Consistent marginals for the spin-1 XY J₁–J₂ chain with single-ion anisotropy and a Dzyaloshinskii–Moriya term

Each site n ∈ ℤ has a spin Sₙ of length 1 (ħ = 1), and

H = Σₙ [SˣₙSˣₙ₊₁ + 0.25 SʸₙSʸₙ₊₁ + 2 [SˣₙSˣₙ₊₂ + (Sᶻₙ)²] + 0.5 (SʸₙSʸₙ₊₂ + SᶻₙSˣₙ₊₁ − SˣₙSᶻₙ₊₁)].

Bound the ground-state energy per site, e, by requiring a cluster's density matrix to look translation invariant.

Gaps and percentages come from the printed, rounded numbers, unless stated otherwise.

On S₁S₂S₃, sharing each term equally among its copies gives

K = (1/2) (Sˣ₁Sˣ₂ + Sˣ₂Sˣ₃ + Sʸ₁Sʸ₃) + (1/8) (Sʸ₁Sʸ₂ + Sʸ₂Sʸ₃) + 2 Sˣ₁Sˣ₃ + (2/3) [(Sᶻ₁)² + (Sᶻ₂)² + (Sᶻ₃)²] + (1/4) (Sᶻ₁Sˣ₂ − Sˣ₁Sᶻ₂ + Sᶻ₂Sˣ₃ − Sˣ₂Sᶻ₃),

whose translates add up to H. The lowest of the 27 levels of K is −1.5274. So e ≥ −1.528 (bounds are verified and rounded outwards). Averaged over translations, the true state has the same reduced density matrix (marginal) on S₁S₂ and S₂S₃, and minimizing ⟨K⟩ under that condition raises the bound to −1.366. To see what matters, each row below requires one more operator to have the same mean on all its copies in the cluster. Each was picked for its gain and simplicity, from up to 13 tried at that step.

operator | copies' means in the previous optimal density matrix | e ≥ | part of the full gain so far | lost if only this row is dropped (from unrounded values)
(Sᶻₙ)² | 0.35, 0.01, 0.35 | −1.439 | 55% | 90%
SᶻₙSˣₙ₊₁ | −0.07, −0.32 | −1.374 | 95% | 43%
SᶻₙSˣₙ₊₁ − SˣₙSᶻₙ₊₁ | −0.284, −0.239 | −1.369 | 98% | 3%

The multipliers of these conditions add terms that cancel between translates. Rounded, they give the certificate

K′ = 0.5 Sˣ₁Sˣ₂ + 0.5 Sˣ₂Sˣ₃ + 0.125 Sʸ₁Sʸ₂ + 0.125 Sʸ₂Sʸ₃ + 2 Sˣ₁Sˣ₃ + 0.5 Sʸ₁Sʸ₃ + (Sᶻ₁)² + (Sᶻ₃)² + 0.5 (Sᶻ₂Sˣ₃ − Sˣ₂Sᶻ₃) + 0.5 Sᶻ₁Sˣ₂ − 0.5 Sᶻ₂Sˣ₃.

The lowest of the 27 levels of K′ is −1.37403. So e ≥ −1.375. The last row's −1.369 uses the multipliers before rounding, and the full −1.366 uses all the conditions, in separate certificates.

On S₁…S₄, equal shares give −1.569, and equal marginals on S₁S₂S₃ and S₂S₃S₄ give −1.350.

operator | copies' means in the previous optimal density matrix | e ≥ | part of the full gain so far | lost if only this row is dropped (from unrounded values)
SˣₙSˣₙ₊₁ | −0.86, 0.83, −0.86 | −1.364 | 94% | 90%
(Sˣₙ)² | 0.973, 0.967, 0.967, 0.973 | −1.362 | 95% | 1%
SʸₙSʸₙ₊₁ | −0.041, −0.001, −0.041 | −1.362 | 95% | 0.5%
(Sᶻₙ)²(Sᶻₙ₊₁)² | 0.101, 0.103, 0.101 | −1.361 | 95% | 0.9%
(Sᶻₙ)² | 0.311, 0.309, 0.309, 0.311 | −1.360 | 95% | 0.7%

Rounded, the multipliers of these conditions give

K″ = 0.25 Sˣ₁Sˣ₂ + 0.5 Sˣ₂Sˣ₃ + 0.25 Sˣ₃Sˣ₄ + 0.25 Sʸ₂Sʸ₃ + Sˣ₁Sˣ₃ + Sˣ₂Sˣ₄ + 0.25 Sʸ₁Sʸ₃ + 0.25 Sʸ₂Sʸ₄ + (Sᶻ₁)² + (Sᶻ₄)² + 0.25 (Sᶻ₁Sˣ₂ − Sˣ₁Sᶻ₂) + 0.25 (Sᶻ₃Sˣ₄ − Sˣ₃Sᶻ₄) + 0.25 (Sˣ₁)² − 0.25 (Sˣ₂)² − 0.25 (Sˣ₃)² + 0.25 (Sˣ₄)² − 0.75 (Sᶻ₁)²(Sᶻ₂)² + 1.5 (Sᶻ₂)²(Sᶻ₃)² − 0.75 (Sᶻ₃)²(Sᶻ₄)².

The lowest of the 81 levels of K″ is −1.3685. So e ≥ −1.369. The last row's −1.360 uses the multipliers before rounding, and the full −1.350 uses all the conditions, in separate certificates.

Matrix-product states of bond dimension χ give e ≤ −1.205 (χ = 2) and −1.213 (χ = 4 to 32). The best product state found has −1.1944, so the correlation energy is about 0.0186. The table's three lower bounds impose no condition, equal means for the terms of H, and equal marginals. The gap from the third to −1.213 is given relative to the correlation energy.

cluster | states | no condition | terms of H | marginals | gap | time
S₁S₂S₃ | 27 | −1.528 | −1.439 | −1.366 | 823% | 0.3 s
S₁…S₄ | 81 | −1.569 | −1.362 | −1.350 | 737% | 0.09 s

Hence −1.350 ≤ e ≤ −1.213. The lower bound comes from the marginals on S₁…S₄, by a separate certificate that is not printed. On S₁…S₄, operators outside H close 8% of the gap left at −1.362.

uncertified mean | optimum on 3 spins | on 4 | trial state
SˣₙSˣₙ₊₁ | −0.021 | −0.001 | −0.001
SʸₙSʸₙ₊₁ | −0.036 | −0.012 | −0.022
SˣₙSˣₙ₊₂ | −0.855 | −0.870 | −0.913
SʸₙSʸₙ₊₂ | −0.237 | −0.239 | −0.050
(Sᶻₙ)² | 0.305 | 0.315 | 0.393
SᶻₙSˣₙ₊₁ − SˣₙSᶻₙ₊₁ | −0.233 | −0.229 | −0.285
SᶻₙSˣₙ₊₁ | −0.116 | −0.114 | −0.142

The optimum has entropy 0.97 bits on S₁S₂S₃ but 1.94 on S₁S₂, a drop that no translation-invariant state can have. On S₁…S₄ the drop is 1.0 bits.

With coefficient g on O = SᶻₙSˣₙ₊₁ − SˣₙSᶻₙ₊₁, equal marginals within S₁…S₄ and freshly optimized trial states with χ ≤ 16 give:

g | e ≥ | e ≤ | product state | gap | ⟨O⟩ at the optimum | in the trial state
0.25 | −1.308 | −1.160 | −1.143 | 871% | −0.109 | −0.144
0.5 | −1.350 | −1.213 | −1.1944 | 737% | −0.229 | −0.285
0.75 | −1.423 | −1.301 | −1.279 | 555% | −0.365 | −0.417
1 | −1.533 | −1.421 | −1.392 | 386% | −0.514 | −0.536
1.5 | −1.861 | −1.739 | −1.688 | 239% | −0.784 | −0.727